The transverse-field Ising model on an 11-site fragment of the face-centred cubic lattice, at Γ = 2

With Pauli matrices on 11 sites, H = C − Γ Σ Xᵢ and C = Σ J ZᵢZⱼ over 22 bonds:
J = 1 on 1–5, 1–6, 2–5, 2–7, 3–6, 3–8, 4–7, 4–8, 5–6, 5–7, 5–9, 5–10, 6–8, 6–10, 6–11, 7–8, 7–9, 7–10, 8–10, 8–11, 9–10, 10–11
Bound the lowest energy E₀.

Bounds are rounded outwards (lower ones down, upper ones up), and the values g(b) are rounded down before they are summed. Errors come from the printed bounds.

C is least, −10, in 2 configurations, such as {5,6,7,8} down, which frustrates 5–6, 5–7, 6–8, 7–8, 9–10, 10–11. So −10 − 11×2 = −32 ≤ E₀ ≤ −22, the energy with every X = 1. Give each site half of its bonds' energy, of size at most ½Σ|J|. Xᵢ anticommutes with that, so E₀ ≥ −4×√(2² + 1²) − 2×√(2² + 1.5²) − 5×√(2² + 3²) ≥ −31.973. That ignores frustration. Sharing out only 0.45C, and bounding the rest by C's minimum, E₀ ≥ −0.55×10 − 4×√(2² + 0.45²) − 2×√(2² + 0.675²) − 5×√(2² + 1.35²) ≥ −29.987.

No off-diagonal element is positive, so E₀ ≥ min Hψ/ψ over configurations, for any ψ > 0 (Barta). Take ψ = r^(C/2) with r = 0.835. If flipping site i raises C by 2bᵢ, then Hψ/ψ = Σ g(bᵢ) with g(b) = −b/2 − 2×0.835ᵇ, which is at least −3.678 at b = 6, −2.973 at 4, −2.665 at 3, −2.395 at 2, −2.17 at 1, −2 at 0, −1.896 at −1, −1.869 at −2, −1.936 at −3, −2.115 at −4, −2.901 at −6. The worst configuration at each value of C:
C | configurations | down spins of the worst | Hψ/ψ
−10 | 2 | {5,6,7,8} | 9g(2) + 2g(1) ≥ −25.895
−8 | 52 | {2,6,8,9} | 2g(4) + g(3) + 2g(2) + g(1) + 5g(0) ≥ −25.571
−6 | 204 | {5,6,7} | 2g(4) + 3g(2) + g(1) + 3g(0) + g(−1) + g(−2) ≥ −25.066
−4 | 336 | {6,8,9} | 2g(4) + g(3) + g(2) + g(1) + 3g(0) + 3g(−2) ≥ −24.783
−2 | 380 | {6,7} | 2g(6) + 4g(0) + 2g(−1) + 3g(−2) ≥ −24.755
0 | 316 | {2,6,9} | g(6) + g(3) + g(2) + 3g(0) + g(−1) + 3g(−2) + g(−4) ≥ −24.356
2 | 256 | {5,7} | 2g(4) + g(2) + g(1) + 2g(0) + 2g(−2) + g(−3) + 2g(−4) ≥ −24.415
4 | 224 | {1,2,4,9} | g(3) + 3g(2) + 2g(0) + g(−2) + g(−3) + 3g(−4) ≥ −24
6 | 116 | {3,5} | g(6) + g(2) + 2g(0) + g(−1) + 2g(−2) + g(−3) + 3g(−4) ≥ −23.988
8 | 76 | {1,2,9} | g(3) + 2g(2) + g(0) + 3g(−2) + g(−3) + 2g(−4) + g(−6) ≥ −24.129
10 | 44 | {5} | g(6) + 2g(0) + g(−1) + 2g(−2) + g(−3) + 3g(−4) + g(−6) ≥ −24.494
12 | 16 | {2,9} | g(3) + g(2) + 5g(−2) + g(−3) + g(−4) + 2g(−6) ≥ −24.258
14 | 12 | {1,2} | 2g(2) + 3g(−2) + 2g(−3) + 2g(−4) + 2g(−6) ≥ −24.301
16 | 4 | {9} | g(3) + 4g(−2) + g(−3) + 3g(−4) + 2g(−6) ≥ −24.224
18 | 8 | {1} | g(2) + 3g(−2) + 2g(−3) + 2g(−4) + 3g(−6) ≥ −24.807
22 | 2 | {} | 4g(−2) + 2g(−3) + 5g(−6) ≥ −25.853
So Barta's bound is E₀ ≥ −25.895.

The eigenvector certifies −23.98779 ≤ E₀ ≤ −23.98778. It has mean X ≈ 0.93, and weight ≈ 0.0077 on the 2 minima of C. Optimized Barta and Rayleigh bounds, with sizes counted after symmetry, and errors from that upper end relative to the 1.98778 that it gains below −22:
  log ψ ∝ C (1 parameter): −25.886 (95.5%) and −23.951 (1.9%)
  a weight per bond (7 parameters): −25.169 (59%) and −23.958 (1.5%)
  + ZᵢZⱼ at distance 2 (17 parameters): −24.270 (14%) and −23.9862 (0.079%)
  + all ZᵢZⱼ (20 parameters): −24.225 (12%) and −23.9867 (0.054%)
  + any function of each bᵢ (29 parameters, 0.1 s): −24.046 (2.9%) and −23.98769 (<0.01%)
Minimizing ⟨H⟩ subject only to ⟨O†O⟩ ≥ 0 needs no enumeration. It gives −24.099 (5.6%; 65 moments) with O spanned by 1 and single Paulis, −24.099 (5.6%; 158 moments) with bond ZZ too and −23.9899 (0.11%; 1034 moments, 0.8 s) with all bond strings.

The two simple lower bounds at other fields, each retuned, with wC shared out among the sites and the rest bounded by C's minimum:
Γ | w | anticommutation ≥ | r | Barta ≥ | E₀ ≤
0.25 | 0.05 | −12.50 | 0.596 | −11.10 | −10.20
1 | 0.2 | −20.00 | 0.7551 | −16.65 | −14.28
3 | 0.65 | −39.98 | 0.8754 | −35.95 | −34.44
10 | 1 | −112.63 | 0.9544 | −111.08 | −110.50